An expectation value from energy bounds for a well with exponential walls

(a) A particle on the line has H = −d²/dx² + V with V = 9e^(−4x) + (1/4)e^(2x) (ħ²/2m = 1). E₀ is its lowest energy. Enclose ⟨e^(−x)⟩₀, the average in the eigenstate of energy E₀.
(b) As in (a), with V = 9e^(−4x) + (1/2)e^(2x).
(c) As in (a), with V = 9e^(−4x) + e^(2x).

Bounds are rounded outwards (lower ones down, upper ones up). Gaps and percentages come from the rounded numbers as printed.

(a) Put y = e^(−x) > 0, so that y′ = −y and V = 9y⁴ + 1/(4y²).

If H + λO ≥ e, then E₀ + λ⟨O⟩₀ ≥ e. With an upper bound on E₀, each sign of λ bounds ⟨O⟩₀ from one side. Here O = y. Take ψ = φ = y^(7/2) e^(−15y/2), so that ψ′/φ = 15y/2 − 7/2. Averaging over the normalized φ², ⟨yⁿ⁺¹⟩/⟨yⁿ⟩ = (n + 7)/15, so ⟨1/y²⟩ = 15/2, ⟨y⟩ = 7/15, ⟨y²⟩ = 56/225 and ⟨y⁴⟩ = 112/1125. Then
  kinetic = ⟨225y²/4 − 105y/2 + 49/4⟩ = 14 − 49/2 + 49/4 = 7/4
  potential = ⟨9y⁴ + 1/(4y²)⟩ = 112/125 + 15/8 = 2771/1000
and E₀ ≤ 7/4 + 2771/1000 = 4521/1000 = 4.521. That decimal is used below.

For real W(x), integrating ‖ψ′ + Wψ‖² by parts gives H = A†A + U, with A = d/dx + W and U = V + W′ − W². As A†A ≥ 0, H ≥ inf U, and a number lies under U if the difference can be written with no negative term.

With λ = 6, V becomes 9y⁴ + 6y + 1/(4y²). For W = −7y²/6 − 3y + 1/(2y),
  W′ = 7y²/3 + 3y + 1/(2y) and W² = 49y⁴/36 + 7y³ + 9y² − 7y/6 − 3 + 1/(4y²)
  U = 275y⁴/36 − 7y³ − 20y²/3 + 61y/6 + 3 + 1/(2y)
  y(U − 6781/972) = 275y⁵/36 − 7y⁴ − 20y³/3 + 61y²/6 − 3865y/972 + 1/2 = (y − 1/3)²[(y − 2/3)²(275y/36 + 8945/3456) + (19663/3456)(y − 122/159)²] + 5y²/243 ≥ 0
so H + 6O ≥ 6781/972 > 6.976. Hence ⟨O⟩₀ ≥ (6781/972 − 4.521)/6 > 0.409.

With λ = −6, V becomes 9y⁴ − 6y + 1/(4y²). For W = 17/6 − 11y/2,
  W′ = 11y/2 and W² = 121y²/4 − 187y/6 + 289/36
  U = 9y⁴ − 121y²/4 + 92y/3 − 289/36 + 1/(4y²)
  y²(U − 9/8) = 9y⁶ − 121y⁴/4 + 92y³/3 − 659y²/72 + 1/4 = (y − 5/6)²[y(y − 1/3)²(9y + 21) + (3/2)(y − 5/12)² + 79/6228] + (2025/5536)(y − 329/810)² ≥ 0
so H − 6O ≥ 9/8 = 1.125. Hence ⟨O⟩₀ ≤ (9/8 − 4.521)/(−6) = 283/500 = 0.566.

So 0.409 ≤ ⟨e^(−x)⟩₀ ≤ 0.566, a gap of 85% of the observable's standard deviation (0.184). Numerically (uncertified) ⟨e^(−x)⟩₀ ≈ 0.4625. On the same scale the lower bound misses it by 29%, and the upper by 56%.

(b) Put y = e^(−x) > 0, so that y′ = −y and V = 9y⁴ + 1/(2y²).

Take ψ = φ = y⁴ e^(−15y/2), so that ψ′/φ = 15y/2 − 4. Averaging over the normalized φ², ⟨yⁿ⁺¹⟩/⟨yⁿ⟩ = (n + 8)/15, so ⟨1/y²⟩ = 75/14, ⟨y⟩ = 8/15, ⟨y²⟩ = 8/25 and ⟨y⁴⟩ = 176/1125. Then
  kinetic = ⟨225y²/4 − 60y + 16⟩ = 18 − 32 + 16 = 2
  potential = ⟨9y⁴ + 1/(2y²)⟩ = 176/125 + 75/28 = 14303/3500
and E₀ ≤ 2 + 14303/3500 = 21303/3500 < 6.087. That decimal is used below.

With λ = 7, V becomes 9y⁴ + 7y + 1/(2y²). For W = 7/(10y) − 69y/20,
  W′ = 69y/20 + 7/(10y) and W² = 4761y²/400 − 483/100 + 49/(100y²)
  U = 9y⁴ − 4761y²/400 + 209y/20 + 483/100 + 7/(10y) + 1/(100y²)
  y²(U − 453/50) = 9y⁶ − 4761y⁴/400 + 209y³/20 − 423y²/100 + 7y/10 + 1/100 = (y − 1/2)²[(y − 1/3)²(9y² + 15y + 9/25) + 17y²/5 + 23y/15] + 7y⁴/80 ≥ 0
so H + 7O ≥ 453/50 = 9.06. Hence ⟨O⟩₀ ≥ (453/50 − 6.087)/7 = 2973/7000 > 0.424.

With λ = −7, V becomes 9y⁴ − 7y + 1/(2y²). For W = 18/5 − 31y/5,
  W′ = 31y/5 and W² = 961y²/25 − 1116y/25 + 324/25
  U = 9y⁴ − 961y²/25 + 1096y/25 − 324/25 + 1/(2y²)
  y²(U − 1084/625) = 9y⁶ − 961y⁴/25 + 1096y³/25 − 9184y²/625 + 1/2 = (y − 2/5)²[y(y − 11/12)²(9y + 237/10) + (707/400)(y − 13/10)² + 7y/96 + 3653/40000] + 233/31250 ≥ 0
so H − 7O ≥ 1084/625 > 1.734. Hence ⟨O⟩₀ ≤ (1084/625 − 6.087)/(−7) = 3109/5000 < 0.622.

So 0.424 ≤ ⟨e^(−x)⟩₀ ≤ 0.622, a gap of 105% of the observable's standard deviation (0.189). Numerically (uncertified) ⟨e^(−x)⟩₀ ≈ 0.5233. On the same scale the lower bound misses it by 53%, and the upper by 52%.

(c) Put y = e^(−x) > 0, so that y′ = −y and V = 9y⁴ + 1/y².

Take ψ = φ = y^(9/2) e^(−15y/2), so that ψ′/φ = 15y/2 − 9/2. Averaging over the normalized φ², ⟨yⁿ⁺¹⟩/⟨yⁿ⟩ = (n + 9)/15, so ⟨1/y²⟩ = 225/56, ⟨y⟩ = 3/5, ⟨y²⟩ = 2/5 and ⟨y⁴⟩ = 88/375. Then
  kinetic = ⟨225y²/4 − 135y/2 + 81/4⟩ = 45/2 − 81/2 + 81/4 = 9/4
  potential = ⟨9y⁴ + 1/y²⟩ = 264/125 + 225/56 = 42909/7000
and E₀ ≤ 9/4 + 42909/7000 = 58659/7000 < 8.380. That decimal is used below.

With λ = 8, V becomes 9y⁴ + 8y + 1/y². For W = −33y²/25 − 31y/10 + 1/y,
  W′ = 66y²/25 + 31y/10 + 1/y and W² = 1089y⁴/625 + 1023y³/125 + 961y²/100 − 66y/25 − 31/5 + 1/y²
  U = 4536y⁴/625 − 1023y³/125 − 697y²/100 + 687y/50 + 31/5 + 1/y
  y(U − 7337/576) = 4536y⁵/625 − 1023y⁴/125 − 697y³/100 + 687y²/50 − 18829y/2880 + 1 = (y − 5/12)²[(y − 3/4)²(4536y/625 + 2969/625) + 4(y − 7/8)² + 83y/2500 + 127/5000] + 11y²/1200 ≥ 0
so H + 8O ≥ 7337/576 > 12.737. Hence ⟨O⟩₀ ≥ (7337/576 − 8.38)/8 > 0.544.

With λ = −8, V becomes 9y⁴ − 8y + 1/y². For W = −57y²/20 − 3y/5 + 1/y,
  W′ = 57y²/10 + 3y/5 + 1/y and W² = 3249y⁴/400 + 171y³/50 + 9y²/25 − 57y/10 − 6/5 + 1/y²
  U = 351y⁴/400 − 171y³/50 + 267y²/50 − 17y/10 + 6/5 + 1/y
  y(U − 37/12) = 351y⁵/400 − 171y⁴/50 + 267y³/50 − 17y²/10 − 113y/60 + 1 = y(y − 2/3)²[(351/400)(y − 50/39)² + 33/65] + (19/10)(y − 55/76)² + 3/608 ≥ 0
so H − 8O ≥ 37/12 > 3.083. Hence ⟨O⟩₀ ≤ (37/12 − 8.38)/(−8) = 1589/2400 < 0.663.

So 0.544 ≤ ⟨e^(−x)⟩₀ ≤ 0.663, a gap of 62% of the observable's standard deviation (0.193). Numerically (uncertified) ⟨e^(−x)⟩₀ ≈ 0.5917. On the same scale the lower bound misses it by 25%, and the upper by 37%.